Completing the square for H₇⁶⁺ as a pentagonal bipyramid

Nuclei 1–5 (charge 1) are at height z = 0, 1.02 from the z axis, at azimuths 0°, 72°, …, 288°; nucleus 6 (charge 1) is at (0,0,0.72); nucleus 7 (charge 1) is at (0,0,−0.72). They are held fixed. An electron in ℝ³, at distances r₁, …, r₇ from them, has H = −½Δ − 1/r₁ − … − 1/r₇ in atomic units. We bound its ground energy E from below by an inequality that holds point by point.

Bounds are rounded outwards (lower ones down, upper ones up). Gaps, and the percentages of them closed, come from the printed numbers.

For any real vector field F, ‖∇ψ + Fψ‖² ≥ 0 shows that E is at least the infimum of W = V + ½div F − ½|F|², V being H's potential. With unit vectors uᵢ pointing away from the nuclei, div uᵢ = 2/rᵢ. So F = u₁ + u₂ + u₃ + u₄ + u₅ + u₆ + u₇ cancels V exactly, but reaches |F| = 7 far away and proves only E ≥ −24.5.

The point group D₅h makes the sites within {1–5} and {6,7} equivalent. The distances are
site | to 1 | to 2 | to 3 | to 4 | to 5 | to 6 | to 7
1 | 0 | 1.20 | 1.94 | 1.94 | 1.20 | 1.25 | 1.25
6 | 1.25 | 1.25 | 1.25 | 1.25 | 1.25 | 0 | 1.44

Keep those cusps but let F = Σ fᵢuᵢ weaken with tᵢ = rᵢ/(rᵢ + 1.2). Then V + ½div F = Σ [(fᵢ − Zᵢ)/rᵢ + ½uᵢ·∇fᵢ], Zᵢ being the charges. Tuning the coefficients, and then searching among round ones nearby, gives
f₁ = 1 − 2.2t₁ − 3t₁² + 0.2t₁(t₂+t₅) + 0.6t₁(t₃+t₄) + 0.6t₁(t₆+t₇),
f₆ = 1 − 0.8t₆ − t₆² + 1.3t₆(t₁+t₂+t₃+t₄+t₅) − 0.5t₆t₇,
and the others by symmetry. Far away every t is 1, so Σ fᵢ = 5×(−1.4) + 2×5.2 = 3.4 and W = −5.78. At some nearer points, in floating point, with W from the two rounded columns before it:
point | all tᵢ | all fᵢ | V + ½div F | ½F² | W
centroid | 0.46 0.46 0.46 0.46 0.46 0.38 0.38 | −0.10 −0.10 −0.10 −0.10 −0.10 1.61 1.61 | −5.764 | 0.000 | −5.764
midway 1–2 | 0.33 0.33 0.56 0.61 0.56 0.48 0.48 | 0.42 0.42 −0.43 −0.71 −0.43 1.75 1.75 | −4.909 | 0.822 | −5.731
midway 1–6 | 0.34 0.47 0.56 0.56 0.47 0.34 0.50 | 0.36 −0.08 −0.49 −0.49 −0.08 1.59 1.82 | −5.065 | 0.600 | −5.665
midway 1–3 | 0.45 0.37 0.45 0.52 0.52 0.40 0.40 | −0.03 0.25 −0.03 −0.34 −0.34 1.63 1.63 | −5.708 | 0.103 | −5.811
1.2 beyond 1, seen from the centroid | 0.50 0.64 0.72 0.72 0.64 0.66 0.66 | 0.11 −0.45 −0.89 −0.89 −0.45 2.58 2.58 | −2.070 | 3.077 | −5.147
At a nucleus W stays finite, but can depend on the direction of approach: −5.27 ± 0.26 at 1 and −4.57 ± 0.90 at 6. The lowest value that a search finds is −5.835, at the distances 0.27, 1.4, 2.2, 2.2, 1.4, 1.5, 1.5 from the nuclei. Points prove nothing between them, so interval arithmetic covers space, up to symmetry, with about 50000 boxes, and proves W ≥ −5.84 in all of them and beyond. Hence E ≥ −5.84.

W is concave in the coefficients, so tuning them is a convex problem. The proved floors below come from unrounded coefficients, tuned with a penalty on their size and a margin far away to spare boxes; the last column is the optimum without those, on sample points and uncertified. If ten million boxes give no proof, the penalty is raised, and the table counts only the last try. Gaps are measured from the top of −5.65848 ≤ E ≤ −5.65775, which 20 Sturmian shells give in 1.8 s.
terms in fᵢ | coefficients | E ≥ | gap/(−E) | boxes | time | optimum
tᵢ | 2 | −7.91 | 40% | 1000 | 1.0 s | −7.88
up to tᵢ² | 4 | −7.66 | 35% | 6000 | 0.6 s | −7.60
up to tᵢ⁴ | 8 | −6.16 | 8.9% | 20000 | 1.0 s | −6.13
up to tᵢ², tᵢtⱼ | 9 | −5.82 | 2.9% | 50000 | 1.8 s | −5.81
up to tᵢ³, tᵢtⱼ | 11 | −5.719 | 1.1% | 2000000 | 19 s | −5.717
up to tᵢ⁴, tᵢtⱼ, tᵢ²tⱼ, tᵢtⱼ² | 23 | −5.673 | 0.27% | 3000000 | 33 s | −5.670

From the optimum −7.60, two more powers of tᵢ close 76% of the gap, and the products tᵢtⱼ instead close 92%. In the second row, 66% of the optimum's Lagrange multipliers sit within 0.06 of {1–5}, where W swings over −6.78 ± 0.83 with the direction. With the products that swing is ± 0.28. Leaving out one product and its symmetric partners lowers the optimum −5.81 to −5.85 for t₁t₆ (1.25 apart), but widens the fourth row's optimal gap by under a fifth for t₁t₂ (1.20 apart), t₁t₃ (1.94 apart) or t₆t₇ (1.44 apart).